Density-matrix conditions for a Möbius ladder with 3 rungs in the Hubbard model

The six sites have one orbital each, and the nine bonds are 1–2–3–4–5–6, 1–4, 1–6, 2–5 and 3–6. The Hamiltonian is H = −t Σ hᵢⱼ + U Σ nᵢ↑nᵢ↓, where hᵢⱼ = Σσ (c†ᵢσ cⱼσ + h.c.) hops along a bond. Here t = 1 and U = 12, so energies are in units of t.

We bound E₀, the lowest energy of this finite lattice model with four electrons and any spin, by minimizing ⟨H⟩ under conditions that every two-electron density matrix obeys. The dual solutions are verified in interval arithmetic.

Bounds are rounded outwards (lower ones down, upper ones up, after a tiny safety margin that can shift even round values). Gaps, gains and their percentages come from the printed numbers.

The one-electron levels are ±3 and 0 (four times), so four free electrons leave an open shell, with two in the four orbitals at 0. The best determinant found, with Sᶻ = 1, gives E₀ ≤ −3.527 and a numerical eigenvector of spin 1 over 225 determinants gives E₀ ≤ −4.184, a correlation energy of 0.657.

Averaged over spin rotations and the 72 permutations of the sites that preserve H, the one- and two-electron density matrices have 25 distinct entries, which fix ⟨H⟩ and are tied by ⟨Σnᵢ⟩ = 4 and ⟨c†c(Σnᵢ − 4)⟩ = 0. Condition D asks for ⟨A†A⟩ ≥ 0 for every combination A of products cc, which gives blocks of 21 singlet and 15 triplet pairs. Alone, it lets all 6 electron pairs take the ground state of two electrons with the one-body terms divided by 3. That energy is at least −1.6825 for a singlet and −1.0001 for a triplet, so E₀ ≥ 6×(−1.6825) = −10.0950. This puts 3.48 electrons in one orbital.

Q does the same for c†c†, and G for c†c less a constant, with 36 charge and 36 spin operators. T1 and T2 ask for ⟨A†A + AA†⟩ ≥ 0 with A made of ccc or of c†cc, in which three-electron terms cancel; T2 has 216 spin-½ and 90 spin-3/2 operators. Symmetry splits the blocks further.

conditions | largest block | seconds | E₀ ≥ | gap/correlation energy
DQ | 8 | 0.04 | −5.415 | 187%
DG | 10 | 0.06 | −4.826 | 98%
DQG | 10 | 0.07 | −4.811 | 95%
DQG + T1 | 18 | 0.1 | −4.767 | 89%
DQG + T2 terms within a bond | 17 | 0.1 | −4.811 | 95%
DQG + T2 terms on any two sites | 26 | 0.2 | −4.787 | 92%
DQG + T1 + T2 | 56 | 0.3 | −4.616 | 66%

The optima found violate the missing conditions by these lowest eigenvalues, for A with a unit vector of coefficients over distinct products of spin orbitals.

optimum | Q (singlet, triplet) | G (charge, spin) | T1 (spin ½, 3/2) | T2 (spin ½, 3/2)
D | −0.80, −0.80 | −0.39, −3.5 | −0.86, −0.86 | −3.5, −3.5
DQ | imposed | −0.042, −0.20 | −0.063, −0.045 | −0.21, −0.26
DG | −0.018, ≥ 0 | imposed | −0.033, ≥ 0 | −0.057, −0.038
DQG | imposed | imposed | −0.015, ≥ 0 | −0.036, −0.043
DQG + T1 | imposed | imposed | imposed | −0.038, −0.051

A most violated T2 operator at the DQG optimum has 0%, 11% and 89% of its weight on one, two and three sites. Of the 0.195 that T1 and T2 gain together, T1 alone brings 23% and T2 within bonds 0%. Taking one block out of DQG lowers its unrounded bound by 4.999 for D's singlets, 0.424 for G's spin block, 0.168 for G's charge block, 0.022 for D's triplets and 0.014 for Q's singlets, and by under 0.001 for Q's triplets. Some of the uncertified optimal moments compare with the symmetry-averaged trial state's as follows.

moment | DQ | DQG | all five | trial state
⟨n₁↑n₁↓⟩ | 0.001 | 0.003 | 0.004 | 0.005
⟨h₁₂⟩ | 0.610 | 0.559 | 0.544 | 0.508
⟨S₁·S₂⟩ | −0.114 | −0.110 | −0.075 | −0.017
natural occupation 1 | 1.865 | 1.713 | 1.661 | 1.550
natural occupation 2 | 0.525 | 0.562 | 0.578 | 0.606
natural occupation 3 | 0.525 | 0.562 | 0.578 | 0.606
natural occupation 4 | 0.525 | 0.562 | 0.578 | 0.606

As U varies, the first three rungs give these lower bounds.

U | best determinant | trial spin | E₀ ≤ | DQ | DG | DQG | last gap/correlation energy
−4 | −10.766 | 0 | −11.491 | −25.707 | −11.547 | −11.547 | 7.7%
1 | −5.527 | 0 | −5.567 | −5.740 | −5.617 | −5.617 | 125%
2 | −5.108 | 0 | −5.240 | −5.634 | −5.387 | −5.387 | 111%
4 | −4.440 | 0 | −4.791 | −5.532 | −5.133 | −5.132 | 97%
8 | −3.773 | 1 | −4.367 | −5.451 | −4.919 | −4.911 | 92%
16 | −3.400 | 1 | −4.083 | −5.395 | −4.774 | −4.754 | 98%